Weighted clusters for the spin-1/2 Heisenberg model on the star lattice with centred dodecagons, J = (1, 1, 1)

Spins 1/2 sit on the infinite star lattice with centred dodecagons. Its 2D cell has seven sites (A, B1 to B6), and B5(1,−1) is B5 shifted by (1,−1) cells. Each cell's 21 bonds form three symmetry classes:
class 1, J₁ = 1: B1–B2, B1–B3, B2–B3, B4–B5, B4–B6, B5–B6 (making triangles)
class 2, J₂ = 1: B1–B5(1,−1), B2–B4, B3–B6(1,0) (making dimers)
class 3, J₃ = 1: A–B1(0,1), A–B1(−1,1), A–B2, A–B2(0,1), A–B3, A–B3(−1,1), A–B4, A–B4(0,1), A–B5, A–B5(1,0), A–B6(1,0), A–B6(0,1) (spokes, making a connected net)
H = Σ J Sᵢ·Sⱼ counts each bond once, with ħ = 1. Bound the ground-state energy per site, e.

Bounds are rounded outwards (lower ones down, upper ones up). Unless stated otherwise, gaps and percentages come from the printed numbers.

Let c₁, c₂, c₃ be the means of ⟨S·S⟩ over each class. Then e = (6/7)c₁ + (3/7)c₂ + (12/7)c₃. Adding angular momenta shows c₂ + 2c₃ ≥ −3/4 on a triangle (A, B1(0,1), B5(1,0)), c₁ + 2c₃ ≥ −3/4 on a triangle (B1, B2, A(0,−1)) and 3c₁ ≥ −3/4 on a triangle (B1, B2, B3). Multiplying by 3/7, 3/7 and 1/7 and summing gives e ≥ −0.7500.

Any state bounds e from above. These repeat a unit along the given cell vectors, perhaps with commuting or disjoint gates on top, so that interval arithmetic can evaluate them on the infinite lattice.
optimized unit | repeated by | e ≤
28 unentangled spins | (2,−4) (1,0) | −0.3168
28 spins with 84 commuting gates exp(−iθSᶻSᶻ), one a bond, in local axes | (2,−4) (1,0) | −0.4471
one 16-site and one 12-site cluster | (2,−2) (1,1) | −0.4576
one 16-site and one 12-site cluster joined by five 4-site gates | (2,−4) (1,0) | −0.4781

For Anderson's cluster bound, spread one cell's total couplings, 6 for c₁, 3 for c₂ and 12 for c₃, over the matching terms in a cluster, to make an operator W. Averaged over its symmetry copies, ⟨W⟩ = 7e in the ground state, so e ≥ λ/7 for its lowest eigenvalue λ. The weights can be tuned, and other terms added with weights that cancel over equivalent places, since neither changes that average. These are six of 50 clusters tried with tuned weights, each the best trade-off of bound and simplicity in its size range, except V, picked as a weaker contrast:
I, B1 with its five neighbours: B1, B5(1,−1), B2, B3, A(0,−1), A(1,−1)
II, a class-2 bond with its six neighbours: B1, B5(1,−1), A(0,−1), A(1,−1), B2, B3, B4(1,−1), B6(1,−1)
III, a class-3 bond with eight of its 13 neighbours and one further site: A, B1(0,1), B2(0,1), B5(1,0), B3(0,1), A(1,0), B4(0,1), B6(1,0), B3, B6(0,1), B4(1,0)
IV, a class-3 bond with ten of its 13 neighbours and one further site: A, B1(0,1), B2(0,1), B5(1,0), B3(0,1), A(1,0), B4(0,1), B6(1,0), B3, B6(0,1), B3(−1,1), B2, B4(1,0)
V, A with its twelve neighbours: A, B2, B3, B4, B5, B1(0,1), B2(0,1), B4(0,1), B5(1,0), B6(1,0), B6(0,1), B1(−1,1), B3(−1,1)
VI, a triangle with eleven of its 13 neighbours: A, B1(0,1), B5(1,0), A(1,0), B2(0,1), B6(1,0), B3(0,1), B4(1,0), B3, B4(0,1), B2, B6(0,1), B4, B3(−1,1)

The table has certified lower bounds on e, with the number of free weights in brackets. The gap is from a row's best bound to the best trial state's energy, relative to that energy's magnitude, 0.4781.
cluster | sites | bonds by class | equal weights | tuned weights | added pair terms | added four-site terms | gap | seconds
I | 6 | 3+1+6 | −0.8338 | −0.6428 (3) | none free | −0.6428 (4) | 34% | <0.1
II | 8 | 6+1+8 | −0.8746 | −0.6371 (2) | none free | −0.6361 (3) | 33% | 0.2
III | 11 | 7+3+11 | −0.7003 | −0.6075 (18) | −0.5985 (38) | not run | 25% | 0.6
IV | 13 | 8+4+13 | −0.6928 | −0.5877 (22) | −0.5747 (59) | not run | 20% | 5
V | 13 | 6+6+12 | −0.7145 | none free | none free | none free | 49% | 0.1
VI | 14 | 8+5+14 | −0.6792 | −0.5787 (11) | −0.5652 (30) | not run | 18% | 3
On VI, tuned weights close 50% of the gap from −0.6792 and added pair terms 6.7%. The 11 sites of III beat the 13 of V by 0.116.

Number the sites of VI from 1 to 14. Each row's terms share its weight evenly.
for | terms | equal weight | mean in a ground state of that W | tuned weight
c₁ | 2–5, 3–6 | 1.5 | −0.261 | 2.36
c₁ | 2–7, 3–8 | 1.5 | 0.146 | 1.85
c₁ | 5–7, 6–8 | 1.5 | −0.591 | 1.45
c₁ | 9–11, 10–12 | 1.5 | −0.546 | 0.34
c₂ | 2–3 | 0.6 | 0.208 | 1.45
c₂ | 5–10, 6–9 | 1.2 | −0.193 | 0.86
c₂ | 11–13, 12–14 | 1.2 | −0.415 | 0.69
c₃ | 1–2, 1–3 | 12/7 | −0.296 | 3.14
c₃ | 1–5, 1–6 | 12/7 | 0.002 | 2.14
c₃ | 1–9, 1–10 | 12/7 | −0.196 | 1.81
c₃ | 1–11, 1–12 | 12/7 | 0.110 | 1.91
c₃ | 1–13, 1–14 | 12/7 | −0.296 | 1.55
c₃ | 2–4, 3–4 | 12/7 | −0.370 | 1.18
c₃ | 4–7, 4–8 | 12/7 | −0.280 | 0.27
Equal weights let c₃ be −0.370 on 2–4 but 0.110 on the equivalent 1–11. Tuning gives these two terms the weights 0.59 and 0.96, and both means become −0.158 in a mixture of the tuned W's lowest states. For total Sᶻ = 0, 1, 2, 3, 4, W's lowest levels are −4.0517, −4.0517, −4.0400, −4.0013, −3.7200, and no other sector goes below the least of them. With these rounded weights, interval Cholesky factorization proves W ≥ −4.0517, so e ≥ −0.5789. The table's −0.5787 comes from a separate certificate, with the weights tuned to seven decimals.

That optimum still tells apart operators that the lattice makes equivalent. Added terms equalize the sets (a), (b) and (c) in turn, each the best of up to four tried, using seven of the 19 further free weights.
set | added terms | mean just before its turn | weight
(a) | S·S on 2–6, 3–5 | 0.113 | −0.14
(a) | S·S on 2–8, 3–7 | 0.017 | −0.23
(a) | S·S on 2–10, 3–9 | 0.144 | 0
(a) | S·S on 5–12, 6–11 | 0.156 | 0.32
(a) | S·S on 7–10, 8–9 | −0.083 | −0.23
(a) | S·S on 9–13, 10–14 | 0.193 | 0.28
(b) | S·S on 1–7, 1–8 | 0.081 | 0.32
(b) | S·S on 4–5, 4–6 | 0.035 | −0.32
(c) | S·S on 5–11, 6–12 | 0.026 | −0.07
(c) | S·S on 9–14, 10–13 | 0.082 | 0.07
The 14 earlier weights are now 2.27, 1.7, 1.47, 0.56, 1.29, 1.03, 0.68, 3.06, 2.43, 2.19, 2.02, 1.63, 0.72, −0.05. With this rounding, W ≥ −3.9751, so e ≥ −0.5679, a gain of 0.011. With unrounded weights, the three steps bring 87%, 10% and 3% of the gain. The table's −0.5652 comes from a separate certificate, with all 30 free weights tuned to seven decimals.

The best lower bound is the table's entry for VI with added pair terms, whose certificate isn't printed. So −0.5652 ≤ e ≤ −0.4781, which is 0.1613 to 0.2484 below the unentangled state's −0.3168.
uncertified mean | optimum of cluster VI | best trial state | difference × coefficient in e
c₁ | −0.2217 | −0.1991 | 0.0194
c₂ | −0.3149 | −0.2484 | 0.0285
c₃ | −0.1401 | −0.1173 | 0.0391
The last column adds up to 0.0870, which differs from cluster VI's gap of 0.0871 owing to rounding.

Retuning cluster IV, without added terms, at other values of J₃ gives these bounds, beside its uncertified means:
J₃ | e ≥ | c₁ | c₂ | c₃
0.25 | −0.4229 | −0.20 | −0.56 | −0.03
0.5 | −0.4607 | −0.21 | −0.39 | −0.13
0.75 | −0.5210 | −0.22 | −0.33 | −0.15
1.25 | −0.6593 | −0.22 | −0.24 | −0.17
1.5 | −0.7343 | −0.22 | −0.21 | −0.18
2 | −0.8924 | −0.20 | −0.16 | −0.19
Used as a trial state at another J₃, the original ground state has energy e + ((12/7)c₃)(J₃ − 1), which can't be below that row's bound. Since e ≤ −0.4781, J₃ = 2 gives c₃ ≥ (−0.8924 + 0.4781)/(12/7) ≥ −0.242 and J₃ = 0.25 gives c₃ ≤ (−0.4229 + 0.4781)/(−9/7) ≤ −0.042.